Is there a complete gap above band 1 of a simple cubic lattice with space group Pm3̄m?

An atom in the infinite continuum has H = −∇² + V with

V = −0.8 (cos x + cos y + cos z) − 0.4 [cos(x + y) + cos(x − y) + cyclic].

Lengths are in units of a/2π and energies of (2πħ/a)²/2m, for a cube of side a. Reciprocal vectors G = (h, j, l) have integer entries, and |G|² = h² + j² + l². Bound Δ = min E₂(k) − max E₁(k), over the whole Brillouin zone of the primitive cell. “+ cyclic” adds the two images, under x → y → z → x, of all the terms before it in its sum.

Bounds are rounded outwards (lower ones down, upper ones up), and squared distances are rounded up. Percentages and bounds on Δ come from the printed numbers, unless marked “before rounding” or “by slope”.

Term by term, V ≥ v = −(0.8×3 + 0.4×6) = −4.8. Treated as separate oscillators (uncertified), the wells give Δ ≈ 2.2.

well at (in units of π) | per primitive cell | V | curvatures κ | quanta √(2κ) | lowest level
(0, 0, 0) | 1 | −4.80 | 2.40, 2.40, 2.40 | 2.19, 2.19, 2.19 | −1.52
(1, 1, 1) | 1 | 0 | 0.800, 0.800, 0.800 | 1.26, 1.26, 1.26 | 1.89

Symmetry and time reversal leave 1/48 of the zone, a tetrahedron with corners Γ = (0, 0, 0), X = (1/2, 0, 0), M = (1/2, 1/2, 0) and R = (1/2, 1/2, 1/2), where |k|² ≤ 3/4. Plane waves up to a cutoff give upper bounds. On the rest H(k) ≥ d(G) = (|G| − |k|max)² − 4.8. If every d exceeds 0, subtracting Σ V|G⟩⟨G|V/(d) over them (Schur) gives a lower matrix, whose levels below 0 are lower bounds at every k. Where a coarse search puts the edges, the two matrices give:

G² up to | waves | least d | E₁ at R | E₂ at X
3 | 27 | (√4 − 0.866)² − 4.8 ≈ −3.5 | ≤ −1.44, no lower bound | ≤ 0.10, no lower bound
6 | 81 | (√8 − 0.866)² − 4.8 ≈ −0.9 | ≤ −1.79, no lower bound | ≤ −0.21, no lower bound
10 | 147 | (√11 − 0.866)² − 4.8 ≈ 1.2 | [−1.906, −1.837] | [−0.312, −0.248]
16 | 257 | (√17 − 0.866)² − 4.8 ≈ 5.8 | [−1.84775, −1.84681] | [−0.25708, −0.25620]

With 257 waves, the symmetry points and corners show that Δ ≤ −0.25 + 1.85 = 1.6:

k | levels for V = 0 | E₁ | E₂
Γ | 0, 1 (×6) | [−1.87, −1.86] | [−0.13, −0.12]
X | 1/4 (×2) | [−1.86, −1.85] | [−0.26, −0.25]
M | 1/2 (×4) | [−1.86, −1.85] | [−0.24, −0.23]
R | 3/4 (×8) | [−1.85, −1.84] | [−0.23, −0.22]

In between, use that H(k) − |k|² is affine in k. Cut the domain into eight cells and freeze the lowest state of each centre. Its energy is at least E₁ and convex in k, so the corners prove E₁ ≤ −1.78:

corners (worst 6 cells) | top Ritz value there
(1/4, 1/4, 1/4), (1/2, 1/4, 1/4), (1/2, 1/2, 1/4), R | −1.79, −1.82, −1.82, −1.78
(1/4, 1/4, 0), (1/2, 1/4, 0), M, (1/4, 1/4, 1/4) | −1.83, −1.83, −1.79, −1.80
(1/4, 1/4, 1/4), (1/2, 1/4, 0), M, (1/2, 1/4, 1/4) | −1.80, −1.83, −1.79, −1.82
(1/4, 1/4, 1/4), (1/2, 1/4, 1/4), M, (1/2, 1/2, 1/4) | −1.79, −1.82, −1.79, −1.82
(1/4, 0, 0), X, (1/4, 1/4, 0), (1/4, 1/4, 1/4) | −1.83, −1.80, −1.83, −1.80
(1/4, 1/4, 0), X, (1/2, 1/4, 0), (1/4, 1/4, 1/4) | −1.83, −1.80, −1.83, −1.80

For E₂, cut the domain afresh, and in each cell add to the lower matrix a large multiple of the projector on the centre's lowest state. That has rank one, so the least eigenvalue μ is still at most E₂. For any point c, μ − |k − c|² is concave in k, so its least value at the corners bounds the whole cell. With rounded entries this gives E₂ ≥ −0.33:

corners (worst 6 cells) | μ there | c | squared distance to c | least difference
(1/4, 0, 0), X, (1/4, 1/4, 0), (1/4, 1/4, 1/4) | −0.21, −0.30, −0.21, −0.24 | (0.42, 0.08, 0.08) | 0.05, 0.02, 0.07, 0.09 | −0.33
(1/4, 1/4, 0), (1/2, 1/4, 0), M, (1/4, 1/4, 1/4) | −0.22, −0.27, −0.30, −0.24 | (0.42, 0.42, 0.08) | 0.07, 0.05, 0.02, 0.09 | −0.33
(1/4, 1/4, 0), X, (1/2, 1/4, 0), (1/4, 1/4, 1/4) | −0.22, −0.28, −0.27, −0.24 | (0.4, 0.1, 0.09) | 0.06, 0.03, 0.05, 0.08 | −0.32
(1/4, 1/4, 1/4), (1/2, 1/4, 0), M, (1/2, 1/4, 1/4) | −0.24, −0.26, −0.29, −0.25 | (0.41, 0.41, 0.09) | 0.08, 0.05, 0.03, 0.06 | −0.32
(1/4, 1/4, 1/4), (1/2, 1/4, 1/4), (1/2, 1/2, 1/4), R | −0.25, −0.25, −0.26, −0.28 | (0.4, 0.4, 0.4) | 0.07, 0.06, 0.05, 0.03 | −0.32
(1/4, 1/4, 1/4), (1/2, 1/4, 1/4), M, (1/2, 1/2, 1/4) | −0.25, −0.25, −0.27, −0.26 | (0.39, 0.39, 0.11) | 0.06, 0.06, 0.04, 0.05 | −0.31

Conversely, E₁ ≥ −1.84775 at R and E₂ ≤ −0.2562 at X, so Δ ≤ 1.59155. The slack is the distance to that, as a share of its size. Now bisect the worst cell repeatedly, each half keeping its parent's bound if that is better. Here the corner values and distances aren't rounded. For comparison, the last column uses only that √(E + 4.8) has slope at most 1 in k, with at least as many cells.

cells | max E₁ ≤ | min E₂ ≥ | Δ ≥ | slack | time | Δ ≥, by slope
1 + 1 | −1.62 | −0.56 | 1.06 | 33% | 58 ms | −1.98
8 + 8 | −1.78 | −0.32 | 1.46 | 8.3% | 0.5 s | −0.20
40 + 40 | −1.831 | −0.265 | 1.566 | 1.6% | 2.5 s | 0.51
200 + 200 | −1.8448 | −0.2571 | 1.5877 | 0.24% | 12 s | 0.91

So 1.5877 ≤ Δ ≤ 1.59155, and the gap is complete. Before rounding, the cutoff's uncertainty in the two levels behind the upper bound makes up 48% of this interval. The cells that could still hold the edges are too spread out to locate them. The oscillator estimate is about 1.4 times the gap.

The same proof at other depths gives:

V scaled by | max E₁ | min E₂ | Δ
0.25 | [0.23, 0.24] | [0.31, 0.33] | [0.07, 0.10]
0.5 | [−0.38, −0.37] | [0.29, 0.30] | [0.66, 0.68]
0.75 | [−1.09, −1.07] | [0.10, 0.11] | [1.17, 1.20]
1 | [−1.84775, −1.8448] | [−0.2571, −0.2562] | [1.5877, 1.59155]